Which solvable potential comes closest to a spiked oscillator in two dimensions?

In the continuum in two dimensions, H = −∇² + V(r) (ħ = 1, mass ½), with V(r) = r² + 1/√r. With n radial nodes, bound the levels (n = 0, m = 0), (n = 1, m = 0), (n = 1, |m| = 1) and (n = 2, m = 0) by pointwise comparison with solvable potentials. Errors, in brackets, are relative to the kinetic energy.

Bounds are rounded outwards (lower ones down, upper ones up). Errors and the gap come from the printed numbers.

Let U be V plus the centrifugal term. If U − W ≥ c everywhere, min–max puts each level above c plus W's level, and U − W ≤ c puts it below. Each c is proved in interval arithmetic, for rounded parameters. Only some of the forms tried are listed. On each side the last is the best, leaving aside any that barely improves on a simpler one. Errors are measured from the middle of the node count's interval.

For n = 0, m = 0, U = r² + 1/√r − 0.25/r², and a validated node count gives 3.1936 < E < 3.1937, with a kinetic energy near 0.870.
- The oscillator form, W = s(s − 1)/r² + b²r², has the level b(4n + 2s + 1). With s = 0.5 and b = 0.887: W = −0.25/r² + 0.786769r² and U − W ≥ 1.2108, tightest at r ≈ 1.1. Adding 0.887·2 ≈ 1.7740 gives E ≥ 2.984 (24%).
- From below, the search found no gain from moving s away from 0.5 in the oscillator form.
- Pseudoharmonic, with s = 0.83 and b = 1: W = −0.1411/r² + r² and U − W ≤ 0.9894, tightest at r ≈ 0.57. Adding 1·2.66 ≈ 2.6600 gives E ≤ 3.650 (52%).
The gap is 77%. This is how far the two best curves lie from U:
r | 0.17 | 0.46 | 0.91 | 1.5 | 2.1
probability inside r | 2% | 15% | 50% | 86% | 98%
oscillator, below | 1.221 | 0.309 | 0.014 | 0.085 | 0.420
pseudoharmonic, above | 2.332 | 0.030 | 0.073 | 0.221 | 0.324

For n = 1, m = 0, U = r² + 1/√r − 0.25/r², and a validated node count gives 6.991 < E < 6.992, with a kinetic energy near 2.88.
- Oscillator, with s = 0.5 and b = 0.969: W = −0.25/r² + 0.938961r² and U − W ≥ 0.942, tightest at r ≈ 1.8. Adding 0.969·6 ≈ 5.814 gives E ≥ 6.75 (8.4%).
- Pseudoharmonic, with s = 0.83 and b = 1: W = −0.1411/r² + r² and U − W ≤ 0.99, tightest at r ≈ 0.57. Adding 1·6.66 ≈ 6.660 gives E ≤ 7.65 (23%).

For n = 1, |m| = 1, U = r² + 1/√r + 0.75/r², and a validated node count gives 8.829 < E < 8.830, with a kinetic energy near 3.90.
- Oscillator, with s = 1.5 and b = 0.978: W = 0.75/r² + 0.956484r² and U − W ≥ 0.881, tightest at r ≈ 2.0. Adding 0.978·8 ≈ 7.824 gives E ≥ 8.70 (3.3%).
- Pseudoharmonic, with s = 1.63 and b = 1: W = 1.0269/r² + r² and U − W ≤ 0.725, tightest at r ≈ 1.1. Adding 1·8.26 ≈ 8.260 gives E ≤ 8.99 (4.1%).

For n = 2, m = 0, U = r² + 1/√r − 0.25/r², and a validated node count gives 10.890 < E < 10.891, with a kinetic energy near 4.89.
- Oscillator, with s = 0.5 and b = 0.984: W = −0.25/r² + 0.968256r² and U − W ≥ 0.827, tightest at r ≈ 2.3. Adding 0.984·10 ≈ 9.840 gives E ≥ 10.66 (4.7%).
- Pseudoharmonic, with s = 0.83 and b = 1: W = −0.1411/r² + r² and U − W ≤ 0.99, tightest at r ≈ 0.57. Adding 1·10.66 ≈ 10.660 gives E ≤ 11.65 (16%).

By these comparisons, the step from (n = 1, |m| = 1) up to (n = 2, m = 0) is between 1.6 and 3.0, which proves their order.